Bound states of a tree with three attractive vertices and three leads

The wires are BC, EF, GI, JK, JL of length 1; AB, AD, CE, DG, FH, IJ of length 2. Half-infinite leads start at A, E and L. A continuous ψ has the energy ∫ψ′² + Σαψ(vertex)², with α = −1 at D and I; α = −1/2 at B; α = 0 at J; α = 1 at A and K; α = 2 at E, F, G and L; α = 3 at C and H. Count the levels λ = −κ² below the continuum, and bound them.

Bounds on λ and κ are rounded outwards (lower ones down, upper ones up), and for the supersolution κ coth κℓ is rounded down and κ/sinh κℓ up. Percentages and factors come from the printed bounds, and are rounded up.

For given vertex values, named after the vertices, the least energy is approached with ψ linear on the wires and nearly constant on the leads:

2A² + B² + 9C²/2 + 7E²/2 + 7F²/2 + 7G²/2 + 7H²/2 + I²/2 + 5J²/2 + 2K² + 3L² − AB − AD − 2BC − CE − DG − 2EF − FH − 2GI − IJ − 2JK − 2JL
= (7/2)(H − F/7)² + (24/7)(F − 7E/24)² + (77/24)(E − 12C/77)² + (681/154)(C − 154B/681)² + (527/681)(B − 681A/1054)² + (3535/2108)(A − 1054D/3535)² − (527/3535)(D + 3535G/1054)² + (10913/2108)(G − 2108I/10913)² + (6697/21826)(I − 10913J/6697)² + 2(K − J/2)² + (15875/13394)(J − 13394L/15875)² + (34231/15875)L².

With one negative square, there is exactly one negative level.

Cutting every wire at its midpoint lowers all levels, and forcing ψ = 0 at a vertex's neighbours raises the lowest. Either way, each attractive vertex is left at the centre of a star, whose κ solves one equation.

vertex | cut star | pinned star
B | κ[tanh(κ/2) + tanh(κ)] = 1/2, κ ≤ 0.602 | unbound: Σ1/ℓ = 3/2 ≥ 1/2
D | κ[2 tanh(κ)] = 1, κ ≤ 0.772 | unbound: Σ1/ℓ = 1 ≥ 1
I | κ[tanh(κ/2) + tanh(κ)] = 1, κ ≤ 0.888 | unbound: Σ1/ℓ = 3/2 ≥ 1

So λ₁ ≥ −0.789. No pinned star binds, though the network does.

For given vertex values, the least energy plus κ²∫ψ² is a quadratic form. Its matrix Q has the diagonal α + κ×(leads) + Σκ coth κℓ and the off-diagonals −κ/sinh κℓ. At κ = 0.4, (κ coth κℓ, κ/sinh κℓ) is (1.052, 0.974) for ℓ = 1; (0.602, 0.451) for ℓ = 2. Rounded down and applied to (10, 6, 2, 51, 1, 1, 13, 1, 24, 6, 3, 2), Q gives

A: 2.604×10 − 0.451×(6 + 51) = 0.333
B: 1.154×6 − 0.451×10 − 0.974×2 = 0.466
C: 4.654×2 − 0.974×6 − 0.451×1 = 3.013
D: 0.204×51 − 0.451×(10 + 13) = 0.031
E: 4.054×1 − 0.451×2 − 0.974×1 = 2.178
F: 3.654×1 − 0.974×1 − 0.451×1 = 2.229
G: 3.654×13 − 0.451×51 − 0.974×24 = 1.125
H: 3.602×1 − 0.451×1 = 3.151
I: 0.654×24 − 0.974×13 − 0.451×6 = 0.328
J: 2.706×6 − 0.451×24 − 0.974×(3 + 2) = 0.542
K: 2.052×3 − 0.974×6 = 0.312
L: 3.452×2 − 0.974×6 = 1.06

Such a positive vector with no negative row (a supersolution) makes Q positive semidefinite, so λ₁ ≥ −0.16. In general Q has one negative pivot for each level below −κ². Take the pivots from A to L.

At κ = 0.39 they are 2.59, 1.07, 3.76, 0.108, 3.98, 3.41, 1.76, 3.54, 0.107, 0.782, 0.834, 0.451, and at 0.389 the negative one is L's −2.5, so −0.15210 ≤ λ₁ ≤ −0.15132.

Against that upper bound, κ² of the deepest cut star overstates the binding energy by at most a factor of 5.3, and the supersolution, with κ set just above the numerical ground state's, overstates it by at most 5.8%.

With R the inverse of the zero-energy form's matrix, changing one α by −1/Rᵥᵥ makes that form singular, and a level passes through zero.

vertex | α | Rᵥᵥ | the count becomes
A | 1 | 0.4311 | 2 for α < about −1.32
B | −1/2 | 1.472 | 2 for α < about −1.18
C | 3 | 0.3014 | 2 for α < about −0.318
D | −1 | −1.859 | 0 for α ≥ about −0.462
E | 2 | 0.3190 | 2 for α < about −1.13
F | 2 | 0.3188 | 2 for α < about −1.14
G | 2 | 0.4311 | 2 for α < about −0.320
H | 3 | 0.2922 | 2 for α < about −0.422
I | −1 | 6.376 | 2 for α < about −1.16
J | 0 | 1.174 | 2 for α < about −0.852
K | 1 | 0.7935 | 2 for α < about −0.260
L | 2 | 0.4638 | 2 for α < about −0.156